Li₃⁸⁺ as an obtuse triangle: a lower bound from the local energy, built term by term

An electron moves around these fixed nuclei, with positions (x, y, z) in bohr:
  1: charge 3 at (−0.32, 0.07, 0)
  2: charge 3 at (0.1, 0.98, 0)
  3: charge 3 at (0.21, −1.06, 0)
E is the ground-state energy. In atomic units, without the constant repulsion between the nuclei, H = −∇²/2 + V, where V is the sum over the nuclei of −(charge)/(distance from the nucleus). Write Δ for ∇².
A variational calculation with many Gaussians gives E ≈ −10.261 (computed). The task is to prove a lower bound without a basis set.

Terms that are alike share a coefficient, and are written as sums:
  Σ is over all the nuclei
  Σ_A is over nucleus 1
  Σ_B is over nucleus 2
  Σ_C is over nucleus 3
  Σ_K is over the pair (1, 2), 1.0 apart
  Σ_L is over the pair (1, 3), 1.2 apart
  Σ_M is over the pair (2, 3), 2.0 apart
  Σ_T is over the triple (1, 2, 3)
Inside a sum, a, b and d are the electron's distances from the first, second and third nucleus. So |∇a| = 1 and Δa = 2/a, and c = ∇a·∇b is the cosine of the angle between the directions to the two nuclei. Also r² = x² + y² + z².

The local energy of φ = exp(−S) is
  W = Hφ/φ = V + ΔS/2 − |∇S|²/2.
For any state ψ, integration by parts gives ⟨ψ|H − W|ψ⟩ = ∫|∇ψ − ψ∇φ/φ|²/2 ≥ 0, so E ≥ inf W (Barta's inequality). Here S must be finite inside the region. It may have cusps, but no kink across a surface, which would add a delta function to W. W is concave in the coefficients of S, so optimizing them is a convex problem with one constraint for each configuration, and only a few constraints are active. Adding a multiple of f to S changes W at the rate Δf/2 − ∇S·∇f. It can raise the best bound by at most its coefficient times the sum of these rates, weighted by the active constraints' Lagrange multipliers. Limits are for ε → 0⁺. Where W diverges, the constraint is that its leading coefficient is not negative, and the rates are those of that coefficient. The rates use the printed coefficients. Multipliers and optimized values are only computed. The multipliers add up to 1, apart from those where W diverges, and negligible ones are left out. “Proved” means that W ≥ the bound was verified for all configurations by interval arithmetic on boxes, with 1/r as a coordinate far away, and with each pole bounded through its coefficient. Proved bounds are rounded down, and the gaps and their percentages come from the bounds and E as printed.

Start with S = α Σ_A(a) + β Σ_B(a) + γ Σ_C(a), a product of orbitals on all the nuclei. W's poles at the nuclei must not be negative, so α ≥ 3, β ≥ 3 and γ ≥ 3. But far away all the ∇a are parallel, so |∇S|² tends to at least 81, and the best bound is only −81/2. S needs each cusp only near its own nucleus.

Each new term comes from a scan of simple ones, with additive constants sized from the variational calculation. Every candidate in turn is added, with all the coefficients roughly optimized, and one is picked by how close its bound comes to the computed E, with a penalty for a long formula. The other candidates shown are sampled afterwards, favouring those that gain, but leaving out any that beat it or nearly tie. Pairs of the candidates shown are tried too, though some may be skipped. A pair is kept only if it looks clearly better than those tried that include the term picked and have no tiny coefficient. The search also tries dropping a term that it added earlier. These tries are reported only when they are adopted.

Round 1. About 250 candidates are tried for a term δf, including these:
  f = Σ_K(1/(0.5 + ab)), Δf = Σ_K(−2a/(b(0.5 + ab)²) − 2b/(a(0.5 + ab)²) − 2c/(0.5 + ab)² + 2a²/(0.5 + ab)³ + 2b²/(0.5 + ab)³ + 4abc/(0.5 + ab)³).
  f = ln(Σ(1/(1 + a²))), for which, with m for the sum, ∇m = Σ((−2a/(1 + a²)²)∇a), Δm = Σ(8a²/(1 + a²)³ − 6/(1 + a²)²) and Δf = Δm/m − |∇m|²/m².
  f = ln(Σ(exp(−4a))), for which, with m for the sum, ∇m = Σ((−4 exp(−4a))∇a), Δm = Σ((16 − 8/a) exp(−4a)) and Δf = Δm/m − |∇m|²/m².
  f = Σ_M(1/(a² + b²)), Δf = Σ_M(−12/(a² + b²)² + 8a²/(a² + b²)³ + 8b²/(a² + b²)³ + 16abc/(a² + b²)³).
  f = y/√(0.5 + r²), Δf = 3r²y/((0.5 + r²)²√(0.5 + r²)) − 5y/((0.5 + r²)√(0.5 + r²)).
  f = Σ_L(1/(a + b)), Δf = Σ_L(−2/(a(a + b)²) − 2/(b(a + b)²) + 4(1 + c)/(a + b)³).
  f = ln(1.5 Σ_A(exp(−2.5a)) + Σ_B(exp(−2.5a)) + Σ_C(exp(−2.5a))).
With all the coefficients optimized again:
  f | best δ | bound
  Σ_K(1/(0.5 + ab)) | −1.4 | −24.18
  ln(Σ(1/(1 + a²))) | no gain (meaning under about 1% of what is left to gain)
  ln(Σ(exp(−4a))) | −0.65 | −11.60
  Σ_M(1/(a² + b²)) | no gain
  y/√(0.5 + r²) | no gain
  Σ_L(1/(a + b)) | −4.9 | −38.68
  ln(1.5 Σ_A(exp(−2.5a)) + Σ_B(exp(−2.5a)) + Σ_C(exp(−2.5a))) | −1.2 | −10.58
Keep ln(1.5 Σ_A(exp(−2.5a)) + Σ_B(exp(−2.5a)) + Σ_C(exp(−2.5a))), so that S = α Σ_A(a) + β Σ_B(a) + γ Σ_C(a) + δ ln(1.5 Σ_A(exp(−2.5a)) + Σ_B(exp(−2.5a)) + Σ_C(exp(−2.5a))).
With δ = −1.22, γ = 0.21, β = 0.33 and α = 0.26, E ≥ −10.6 is proved, which leaves a gap of 0.34 to the computed E.
At the optimum, the active constraints are:
  (1) (0.2, 0.2, 0), 0.54 from nucleus 1: multiplier 0.48
  (2) (−0.55, 0.01, 0), 0.24 from nucleus 1: multiplier 0.41
  (3) (−0.42, 0.59, 0), 0.53 from nucleus 1: multiplier 0.08
  (4) (0.1, 1.08, 0), 0.10 from nucleus 2: multiplier 0.03

Round 2. About 240 candidates are tried for a term ηf, including these:
  f = x²/(0.5 + r²)², Δf = 2/(0.5 + r²)² − 28x²/(0.5 + r²)³ + 24r²x²/(0.5 + r²)⁴.
  f = Σ_L(ln(0.2 + (a − b)²)), Δf = Σ_L(4(a − b)/(a(0.2 + (a − b)²)) − 4(a − b)/(b(0.2 + (a − b)²)) + 4(1 − c)/(0.2 + (a − b)²) + 8(a − b)²(c − 1)/(0.2 + (a − b)²)²).
  f = ln(Σ_A(exp(−3a)) + Σ_B(exp(−3a)) + 2 Σ_C(exp(−3a))).
  f = 1/Σ(a), for which, with m for the sum, ∇m = Σ((1)∇a), Δm = Σ(2/a) and Δf = 2|∇m|²/m³ − Δm/m².
  f = x²/(0.2 + r²)², Δf = 2/(0.2 + r²)² − 28x²/(0.2 + r²)³ + 24r²x²/(0.2 + r²)⁴.
  f = Σ_T(ln(a² + b² + d²)).
With all the coefficients optimized again:
  f | rates at (1), (2), (3), (4) | weighted sum | best η | bound
  x²/(0.5 + r²)² | −2.0, −5.4, −0.51, 0.36 | −3.2 | −0.028 | −10.563
  Σ_L(ln(0.2 + (a − b)²)) | 1.7, −2.5, −2.2, −1.1 | −0.42 | −0.023 | −10.580
  ln(Σ_A(exp(−3a)) + Σ_B(exp(−3a)) + 2 Σ_C(exp(−3a))) | 2.5, −0.95, 1.8, −17 | 0.44 | 0.21 | −10.525
  1/Σ(a) | −0.13, 0.43, 0.18, 0.22 | 0.13 | 0.68 | −10.520
  x²/(0.2 + r²)² | −15, −9.3, −0.012, 0.55 | −11 | −0.0034 | −10.583
  Σ_T(ln(a² + b² + d²)) | 2.2, −1.2, −0.89, −3.4 | 0.39 | 0.031 | −10.582
Keep 1/Σ(a), so that S = α Σ_A(a) + β Σ_B(a) + γ Σ_C(a) + δ ln(1.5 Σ_A(exp(−2.5a)) + Σ_B(exp(−2.5a)) + Σ_C(exp(−2.5a))) + η/Σ(a).
With η = 0.7, δ = −1.22, γ = 0.3, β = 0.457 and α = 0.33, E ≥ −10.53 is proved, which leaves a gap of 0.27.
At the optimum, the active constraints are:
  (1) (0.14, 0.22, 0), 0.48 from nucleus 1: multiplier 0.56
  (2) (−0.49, −0.02, 0), 0.19 from nucleus 1: multiplier 0.26
  (3) (0.05, 1.31, 0), 0.33 from nucleus 2: multiplier 0.17
  (4) (−0.41, 0.01, 0), 0.11 from nucleus 1: multiplier 0.01

Round 3. About 240 candidates are tried for a term ζf, including these:
  f = Σ_M(1/(0.5 + ab)), Δf = Σ_M(−2a/(b(0.5 + ab)²) − 2b/(a(0.5 + ab)²) − 2c/(0.5 + ab)² + 2a²/(0.5 + ab)³ + 2b²/(0.5 + ab)³ + 4abc/(0.5 + ab)³).
  f = ln(Σ_A(exp(−3a)) + Σ_B(exp(−3a)) + 1.5 Σ_C(exp(−3a))).
  f = Σ_K(ln(a + b)), Δf = Σ_K(2/(a(a + b)) + 2/(b(a + b)) − 2(1 + c)/(a + b)²).
  f = Σ_K((a − b)³), Δf = Σ_K(−6a²/b + 30a + 6b²/a − 30b − 12ac + 12bc).
With all the coefficients optimized again:
  f | rates at (1), (2), (3), (4) | weighted sum | best ζ | bound
  Σ_M(1/(0.5 + ab)) | −0.49, 0.89, 4.8, 0.79 | 0.78 | 0.0099 | −10.513
  ln(Σ_A(exp(−3a)) + Σ_B(exp(−3a)) + 1.5 Σ_C(exp(−3a))) | 1.8, −3.9, 3.2, −15 | 0.39 | 0.31 | −10.451
  Σ_K(ln(a + b)) | 0.43, −1.2, −3.1, 1.8 | −0.58 | −0.054 | −10.504
  Σ_K((a − b)³) | −2.4, 9.8, −4.9, 22 | 0.59 | no gain
Keep ln(Σ_A(exp(−3a)) + Σ_B(exp(−3a)) + 1.5 Σ_C(exp(−3a))), so that S = α Σ_A(a) + β Σ_B(a) + γ Σ_C(a) + δ ln(1.5 Σ_A(exp(−2.5a)) + Σ_B(exp(−2.5a)) + Σ_C(exp(−2.5a))) + η/Σ(a) + ζ ln(Σ_A(exp(−3a)) + Σ_B(exp(−3a)) + 1.5 Σ_C(exp(−3a))).
With ζ = 0.3, η = 0.6, δ = −1.604, γ = 0.267, β = 0.41 and α = 0.26, E ≥ −10.458 is proved, which leaves a gap of 0.20.
At the optimum, the active constraints are:
  (1) (−0.35, 0.89, 0), 0.46 from nucleus 2: multiplier 0.39
  (2) (0.08, −0.06, 0), 0.42 from nucleus 1: multiplier 0.4
  (3) (0.01, 1.21, 0), 0.25 from nucleus 2: multiplier 0.14
  (4) (−0.39, 0, 0), 0.099 from nucleus 1: multiplier 0.07

Round 4. About 230 candidates are tried for a term κf, including these:
  f = y²/√(0.5 + r²), Δf = −7y²/((0.5 + r²)√(0.5 + r²)) + 3r²y²/((0.5 + r²)²√(0.5 + r²)) + 2/√(0.5 + r²).
  f = Σ_M((a − b)⁴), Δf = Σ_M(8(a − b)³/a − 8(a − b)³/b + 24(1 − c)(a − b)²).
  f = ln(Σ(1/(1 + a)²)), for which, with m for the sum, ∇m = Σ((−2/(1 + a)³)∇a), Δm = Σ(6/(1 + a)⁴ − 4/(a(1 + a)³)) and Δf = Δm/m − |∇m|²/m².
  f = ln(Σ_A(exp(−3a)) + 0.5 Σ_B(exp(−3a)) + Σ_C(exp(−3a))).
One more from the sample is left out, because its weighted sum of rates is unreliable.
With all the coefficients optimized again:
  f | rates at (1), (2), (3), (4) | weighted sum | best κ | bound
  y²/√(0.5 + r²) | −1.4, 1.2, −4.5, 1.2 | −0.61 | −0.051 | −10.431
  Σ_M((a − b)⁴) | 2.2, 0.024, −120, 0.31 | −16 | −0.0037 | −10.417
  ln(Σ(1/(1 + a)²)) | 0.77, 0.47, 1.0, −6.9 | 0.15 | no gain
  ln(Σ_A(exp(−3a)) + 0.5 Σ_B(exp(−3a)) + Σ_C(exp(−3a))) | 2.32, 1.49, 0.246, −18.7 | 0.23 | 0.20 | −10.434
Keep Σ_M((a − b)⁴), so that S = α Σ_A(a) + β Σ_B(a) + γ Σ_C(a) + δ ln(1.5 Σ_A(exp(−2.5a)) + Σ_B(exp(−2.5a)) + Σ_C(exp(−2.5a))) + η/Σ(a) + ζ ln(Σ_A(exp(−3a)) + Σ_B(exp(−3a)) + 1.5 Σ_C(exp(−3a))) + κ Σ_M((a − b)⁴).
With κ = −0.004, ζ = 0.3, η = 0.7, δ = −1.546, γ = 0.29, β = 0.44 and α = 0.41, E ≥ −10.422 is proved, which leaves a gap of 0.16.
At the optimum, the active constraints are:
  (1) (0.15, 0.48, 0), 0.50 from nucleus 2: multiplier 0.4
  (2) (−0.473, −0.041, 0), 0.19 from nucleus 1: multiplier 0.21
  (3) (−0.46, 0.99, 0), 0.56 from nucleus 2: multiplier 0.18
  (4) (0.27, 1.22, 0), 0.29 from nucleus 2: multiplier 0.14
  (5) (0.02, −0.27, 0), 0.48 from nucleus 1: multiplier 0.07

Round 5. About 220 candidates are tried for a term νf, including these:
  f = Σ_K((a − b)²/(a + b)²), Δf = Σ_K(4(a − b)/(a(a + b)²) − 4(a − b)/(b(a + b)²) + 4(1 − c)/(a + b)² − 4(a − b)²/(a(a + b)³) − 4(a − b)²/(b(a + b)³) + 12(1 + c)(a − b)²/(a + b)⁴).
  f = Σ_A(ln(0.5 + a)), Δf = Σ_A(2/(a(0.5 + a)) − 1/(0.5 + a)²).
  f = ln(Σ_A(exp(−3a)) + 0.5 Σ_B(exp(−3a)) + Σ_C(exp(−3a))).
One more from the sample is left out, because its weighted sum of rates is unreliable.
With all the coefficients optimized again:
  f | rates at (1), (2), (3), (4), (5) | weighted sum | best ν | bound
  Σ_K((a − b)²/(a + b)²) | 2.2, −0.73, 0.98, 1.7, 0.84 | 1.2 | 0.0036 | −10.415
  Σ_A(ln(0.5 + a)) | 0.0065, 1.6, −0.98, −1.9, −0.76 | −0.16 | no gain
  ln(Σ_A(exp(−3a)) + 0.5 Σ_B(exp(−3a)) + Σ_C(exp(−3a))) | 0.58, −4.8, 4.4, 2.4, 1.3 | 0.44 | 0.17 | −10.387
Keep ln(Σ_A(exp(−3a)) + 0.5 Σ_B(exp(−3a)) + Σ_C(exp(−3a))), so that S = α Σ_A(a) + β Σ_B(a) + γ Σ_C(a) + δ ln(1.5 Σ_A(exp(−2.5a)) + Σ_B(exp(−2.5a)) + Σ_C(exp(−2.5a))) + η/Σ(a) + ζ ln(Σ_A(exp(−3a)) + Σ_B(exp(−3a)) + 1.5 Σ_C(exp(−3a))) + κ Σ_M((a − b)⁴) + ν ln(Σ_A(exp(−3a)) + 0.5 Σ_B(exp(−3a)) + Σ_C(exp(−3a))).
With ν = 0.17, κ = −0.004, ζ = 0.37, η = 0.7, δ = −1.86, γ = 0.292, β = 0.4 and α = 0.36, E ≥ −10.391 is proved, which leaves a gap of 0.13.

In all, S = 0.36 Σ_A(a) + 0.4 Σ_B(a) + 0.292 Σ_C(a) − 1.86 ln(1.5 Σ_A(exp(−2.5a)) + Σ_B(exp(−2.5a)) + Σ_C(exp(−2.5a))) + 0.7/Σ(a) + 0.37 ln(Σ_A(exp(−3a)) + Σ_B(exp(−3a)) + 1.5 Σ_C(exp(−3a))) − 0.004 Σ_M((a − b)⁴) + 0.17 ln(Σ_A(exp(−3a)) + 0.5 Σ_B(exp(−3a)) + Σ_C(exp(−3a)))
gives E ≥ −10.391. The gap is 1.3% of the binding energy, −E.